Anticommutation bounds for the Kitaev–Ising model on an 11-site fragment of the honeycomb lattice

With Pauli matrices X, Y, Z on 11 sites, H is the sum of
−ZᵢZⱼ − XᵢXⱼ on i–j = 1–3, 4–6, 7–9, 10–11
−ZᵢZⱼ − YᵢYⱼ on i–j = 2–3, 4–5, 8–9
−2ZᵢZⱼ on i–j = 3–4, 5–7, 6–8, 9–10
Bound its lowest eigenvalue E₀.

Bounds, including those on the stars' eigenvalues, are rounded outwards (lower ones down, upper ones up). Percentages come from the printed bounds.

The 18 terms alone give E₀ ≥ −14×1 − 4×2 = −22. If strings P anticommute in pairs, (Σ cP)² = Σ c². Split H into such groups, and add up their minima:
  −X₁X₃ − Y₂Y₃ − 2Z₃Z₄ ≥ −√6
  −Z₄Z₆ − Y₄Y₅ ≥ −√2
  −X₄X₆ − Z₄Z₅ ≥ −√2
  −X₇X₉ − 2Z₅Z₇ ≥ −√5
  −X₁₀X₁₁ − 2Z₉Z₁₀ ≥ −√5
  −Y₈Y₉ − 2Z₆Z₈ ≥ −√5
  the 5 terms left, one by one, ≥ −5
So E₀ ≥ −5×1 − √6 − 2×√2 − 3×√5 ≥ −16.987.

Halving some terms between two groups does better:
  −Z₁Z₃ − 0.5Y₂Y₃ ≥ −√1.25
  −0.5X₁X₃ − Z₂Z₃ ≥ −√1.25
  −0.5X₁X₃ − 0.5Y₂Y₃ − Z₃Z₄ ≥ −√1.5
  −Z₄Z₆ − 0.5Y₄Y₅ ≥ −√1.25
  −0.5X₄X₆ − Z₄Z₅ ≥ −√1.25
  −0.5X₄X₆ − 0.5Y₄Y₅ − Z₃Z₄ ≥ −√1.5
  −Z₇Z₉ − 0.5Y₈Y₉ ≥ −√1.25
  −0.5X₇X₉ − Z₈Z₉ ≥ −√1.25
  −0.5X₇X₉ − 2Z₅Z₇ ≥ −√4.25
  −Z₁₀Z₁₁ ≥ −1
  −X₁₀X₁₁ − 2Z₉Z₁₀ ≥ −√5
  −0.5Y₈Y₉ − 2Z₆Z₈ ≥ −√4.25
So E₀ ≥ −6×√1.25 − 2×√1.5 − 2×√4.25 − 1 − √5 ≥ −16.517.

Or split H into stars, each with half of each of one site's bonds. Their lowest eigenvalues are at least −1 for {1,2,11}, −2.159 for {3,4,9} and −1.619 for {5,6,7,8,10}, so E₀ ≥ −17.572.

From above, take a stabilizer state with Z₁Z₃ = Z₄Z₆ = Z₇Z₉ = Z₁₀Z₁₁ = Z₂Z₃ = Z₄Z₅ = Z₈Z₉ = Z₃Z₄ = Z₅Z₇ = Z₉Z₁₀ = +1. Then Z₆Z₈ = Z₄Z₆·Z₇Z₉·Z₄Z₅·Z₈Z₉·Z₅Z₇ = +1. The other 7 terms average 0, as each anticommutes with one of these (X₁X₃ with Z₂Z₃, X₄X₆ with Z₄Z₅, X₇X₉ with Z₈Z₉, X₁₀X₁₁ with Z₉Z₁₀, Y₂Y₃ with Z₁Z₃, Y₄Y₅ with Z₄Z₆, Y₈Y₉ with Z₇Z₉). So E₀ ≤ −4×2 − 7×1 = −15.

A Lanczos vector on 2048 states certifies E₀ ≤ −15.98206. Relative to that upper bound, the groups are 3.3% off, the stars 9.9% and the stabilizer state 6.1%. A moment bound minimizes ⟨H⟩ requiring only ⟨O†O⟩ ≥ 0, for O in the span of 1 and:
  the 33 single Paulis (75 moments after symmetry): no gain over −22
  the 18 terms, knowing only which anticommute (Lovász): E₀ ≥ −16.443, 2.9% off
  the terms, with their true products (151 moments): E₀ ≥ −16.443, 2.9% off
  + all strings on a site or bond (402 moments, 0.1 s): E₀ ≥ −16.122, 0.88% off
  + products of touching terms (787 moments, 0.4 s): E₀ ≥ −15.9833, 0.0078% off
  + products of any two terms (2433 moments, 7 s): E₀ ≥ −15.98207, <0.001% off

Uncertified means of each type of term:
term | Lovász | last relaxation | a ground state
ZZ on 1–3, 4–6, 7–9, … | 0.948 | 0.975 | 0.975
XX | 0.406 | 0.304 | 0.304
ZZ on 2–3, 4–5, 8–9 | 0.930 | 0.966 | 0.966
YY | 0.368 | 0.246 | 0.246
ZZ on 3–4, 5–7, 6–8, … | 0.892 | 0.904 | 0.904